Frustrating spins 1/2 on a 10-site fragment of the face-centred cubic lattice

All 10 sites have spin s = 1/2. H = Σ J Sᵢ·Sⱼ over 15 bonds:
J = 1 on 1–2, 1–4, 2–5, 2–6, 3–5, 3–6, 5–8, 5–9, 6–8, 6–9, 7–10, 9–10
J = x on 2–3, 5–6, 8–9
As x rises from 0, bound the first point x* at which the ground state's total spin changes.

Bounds are rounded outwards (lower ones down, upper ones up), and the intercepts and slopes of the states' lines are rounded up. Percentages come from the printed bounds.

Write H = A + xB. For x ≤ 0, Lieb–Mattis applies to the sublattices {1,5,6,10} and {2,3,4,7,8,9}, of spins 4×1/2 = 2 and 6×1/2 = 3, so S = 1. Let E be the lowest energy with S = 1, and F that of the other 5 sectors. Certified diagonalization (<0.1 s) gives, at x = 0:
S | multiplets | energy ≥ | slope ⟨B⟩ ≤
0 | 42 | −4.380 | 0.592
1 | 90 | −4.803 | 0.712
2 | 75 | −3.635 | 0.698
3 | 35 | −2.261 | 0.723
4 | 9 | −0.132 | 0.739
The one sector left out has energy ≥ 2.999.

Split B into solvable pieces:
  S₂·S₃ ≥ −(1/2)×(1/2 + 1) = −0.75; likewise S₈·S₉
  S₅·S₆ ≥ −(1/2)×(1/2 + 1) = −0.75
So B ≥ −2×0.75 − 0.75 = −2.25. By Weyl, F ≥ −4.38 − 2.25x while E's state at x = 0 gives E ≤ −4.802 + 0.712x, so x* ≥ 0.422/2.962 ≥ 0.142.

E and F are concave, so they lie above their chords and below their states' lines ⟨A⟩ + x⟨B⟩. The spin holds while one of E's lines is under F's chords, and has changed once one of F's lines is under E's chords. A coarse scan first finds the spin changed at x = 1.5, so start there.
x = 1.5: E ≥ −4.215 with line −1.31 − 1.936x, and F ≥ −5.055 (S = 0) with line −1.802 − 2.167x.
  −4.802 + 0.712x minus F's chord is −0.422 at 0 and 1.321 at 1.5, so x* ≥ 1.5×0.422/1.743 ≥ 0.36.
  −1.802 − 2.167x minus E's chord is 3.001 at 0 and −0.8375 at 1.5, so x* ≤ 1.5×3.001/3.8385 ≤ 1.18.
x = 1: E ≥ −4.119 with line −4.757 + 0.64x, and F ≥ −4.067 (S = 0) with line −4.032 − 0.033x.
  [0, 1] is safe: at worst, at 1, −4.117 < −4.067.
  −4.757 + 0.64x minus F's chord is −0.05 at 1 and 1.258 at 1.5, so x* ≥ 1 + 0.5×0.05/1.308 ≥ 1.019.
  −1.802 − 2.167x minus E's chord is 0.15 at 1 and −0.8375 at 1.5, so x* ≤ 1 + 0.5×0.15/0.9875 ≤ 1.076.
x = 1.1: E ≥ −4.056 with line −4.74 + 0.624x, and F ≥ −4.195 (S = 0) with line −1.851 − 2.129x.
  −4.757 + 0.64x minus F's chord is −0.05 at 1 and 0.142 at 1.1, so x* ≥ 1 + 0.1×0.05/0.192 ≥ 1.026.
  −1.851 − 2.129x minus E's chord is 0.139 at 1 and −0.1369 at 1.1, so x* ≤ 1 + 0.1×0.139/0.2759 ≤ 1.051.
x = 1.04: E ≥ −4.0929 with line −4.7514 + 0.6333x, and F ≥ −4.0678 (S = 0) with line −4.012 − 0.0535x.
  [1, 1.04] is safe: at worst, at 1.04, −4.092 < −4.068.
  −4.7514 + 0.6333x minus F's chord is −0.024968 at 1.04 and 0.14023 at 1.1, so x* ≥ 1.04 + 0.06×0.024968/0.165198 ≥ 1.0490.
  −1.851 − 2.129x minus E's chord is 0.02774 at 1.04 and −0.1369 at 1.1, so x* ≤ 1.04 + 0.06×0.02774/0.16464 ≤ 1.0502.

So 1.0490 ≤ x* ≤ 1.0502. The width is 0.11% of the lower end, and Weyl's bound reached 14% of that end. To first order in x, S = 0 would cross at (−4.38 + 4.803)/(0.712 − 0.592) ≈ 3.53. Classical spins start to cant near 1.00. Further diagonalization finds a ground state with S = 0 at x = 1.06, 1.5, 2, 3, 5 and 10.